Shooting with a truncated series for a quartic potential in two dimensions

(a) A particle in two dimensions has H = −∇² + V with V = r⁴/10 (ħ²/2m = 1). E₀ is its lowest energy. Enclose E₀ with a few terms of a Taylor series.
(b) E₀ is its lowest energy with angular momentum ℓ = 1. The rest is as in (a).
(c) E₀ is its lowest energy with angular momentum ℓ = 3. The rest is as in (a).

Bounds are rounded outwards (lower ones down, upper ones up). Gaps and percentages come from the rounded numbers as printed.

(a) The ground state has no node, so work among radial states. Here ∇²ψ = ψ″ + ψ′/r, with weight r.

Solve (H − E)Pφ = 0 by a series P = Σcₙrⁿ with c₀ = 1, and cut it off, leaving (H − E)Pφ = Rφ. If P > 0 and R ≥ 0, Barta's inequality gives E₀ ≥ E. If R ≤ 0 up to a first zero of P, then Pφ cut off there is a trial state, and E₀ ≤ E.

With E = 1 and φ = e^(−r²/4), n²cₙ = (n − 2)cₙ₋₂ − (1/4)cₙ₋₄ + (1/10)cₙ₋₆. So c₂ = 0/4 = 0, c₄ = (−1/4)/16 = −1/64 and c₆ = (−1/16 + 1/10)/36 = 1/960. Stopping there,
  P = r⁶/960 − r⁴/64 + 1 = (1/960)r²(r² − 12)² + (3/320)(r² − 8)² + 2/5 > 0
  R = r¹⁰/9600 − 7r⁸/3840 + 13r⁶/1280 = (1/9600)r⁶(r² − 35/4)² + 67r⁶/30720 ≥ 0
so E₀ ≥ 1.

With E = 4/3 and φ = e^(−r²/2), n²cₙ = (2n − 10/3)cₙ₋₂ − cₙ₋₄ + (1/10)cₙ₋₆. So c₂ = (2/3)/4 = 1/6 and c₄ = (7/9 − 1)/16 = −1/72. Stopping there,
  P(5) = 1 + 25/6 − 625/72 < 0
  −R = r⁸/720 − 11r⁶/360 + 101r⁴/540 = (1/720)r⁴(r² − 11)² + 41r⁴/2160 ≥ 0 up to r = 5
so E₀ ≤ 4/3 < 1.34.

So 1.00 ≤ E₀ ≤ 1.34, a gap of 31% of the zero-point energy. Numerically (uncertified) E₀ ≈ 1.088. On the same scale the lower bound misses it by 8.1%, and the upper by 23%.

(b) Writing ψ = re^(iθ)f(r) makes f a radial function in 4 dimensions, with ∇²f = f″ + 3f′/r and weight r³.

With E = 2 and φ = e^(−r²/2), n(n + 2)cₙ = (2n − 2)cₙ₋₂ − cₙ₋₄ + (1/10)cₙ₋₆. So c₂ = 2/8 = 1/4 and c₄ = (3/2 − 1)/24 = 1/48. Stopping there,
  P = r⁴/48 + r²/4 + 1 > 0
  R = r⁸/480 + r⁶/240 + 7r⁴/120 ≥ 0
so E₀ ≥ 2.

With E = 3 and φ = e^(−r²/2), n(n + 2)cₙ = (2n − 3)cₙ₋₂ − cₙ₋₄ + (1/10)cₙ₋₆. So c₂ = 1/8 and c₄ = (5/8 − 1)/24 = −1/64. Stopping there,
  P(5) = 1 + 25/8 − 625/64 < 0
  −R = r⁸/640 − 9r⁶/320 + 53r⁴/320 = (1/640)r⁴(r² − 9)² + 5r⁴/128 ≥ 0 up to r = 5
so E₀ ≤ 3.

So 2.00 ≤ E₀ ≤ 3.00, a gap of 40% of the height above the bottom of the well. Numerically (uncertified) E₀ ≈ 2.504. On the same scale the lower bound misses it by 20%, and the upper by 20%.

(c) Writing ψ = r³e^(3iθ)f(r) makes f a radial function in 8 dimensions, with ∇²f = f″ + 7f′/r and weight r⁷.

With E = 4 and φ = e^(−r²/2), n(n + 6)cₙ = 2ncₙ₋₂ − cₙ₋₄ + (1/10)cₙ₋₆. So c₂ = 4/16 = 1/4 and c₄ = (2 − 1)/40 = 1/40. Stopping there,
  P = r⁴/40 + r²/4 + 1 > 0
  R = r⁸/400 + 3r⁴/20 ≥ 0
so E₀ ≥ 4.

With E = 13/2 and φ = e^(−r²/2), n(n + 6)cₙ = (2n − 5/2)cₙ₋₂ − cₙ₋₄ + (1/10)cₙ₋₆. So c₂ = (3/2)/16 = 3/32 and c₄ = (33/64 − 1)/40 = −31/2560. Stopping there,
  P(5) = 1 + 75/32 − 3875/512 < 0
  −R = 31r⁸/25600 − 11r⁶/512 + 557r⁴/5120 = (31/25600)r⁴(r² − 275/31)² + 1071r⁴/79360 ≥ 0 up to r = 5
so E₀ ≤ 13/2 = 6.5.

So 4.00 ≤ E₀ ≤ 6.50, a gap of 42% of the height above the bottom of the well. Numerically (uncertified) E₀ ≈ 5.961. On the same scale the lower bound misses it by 33%, and the upper by 9.0%.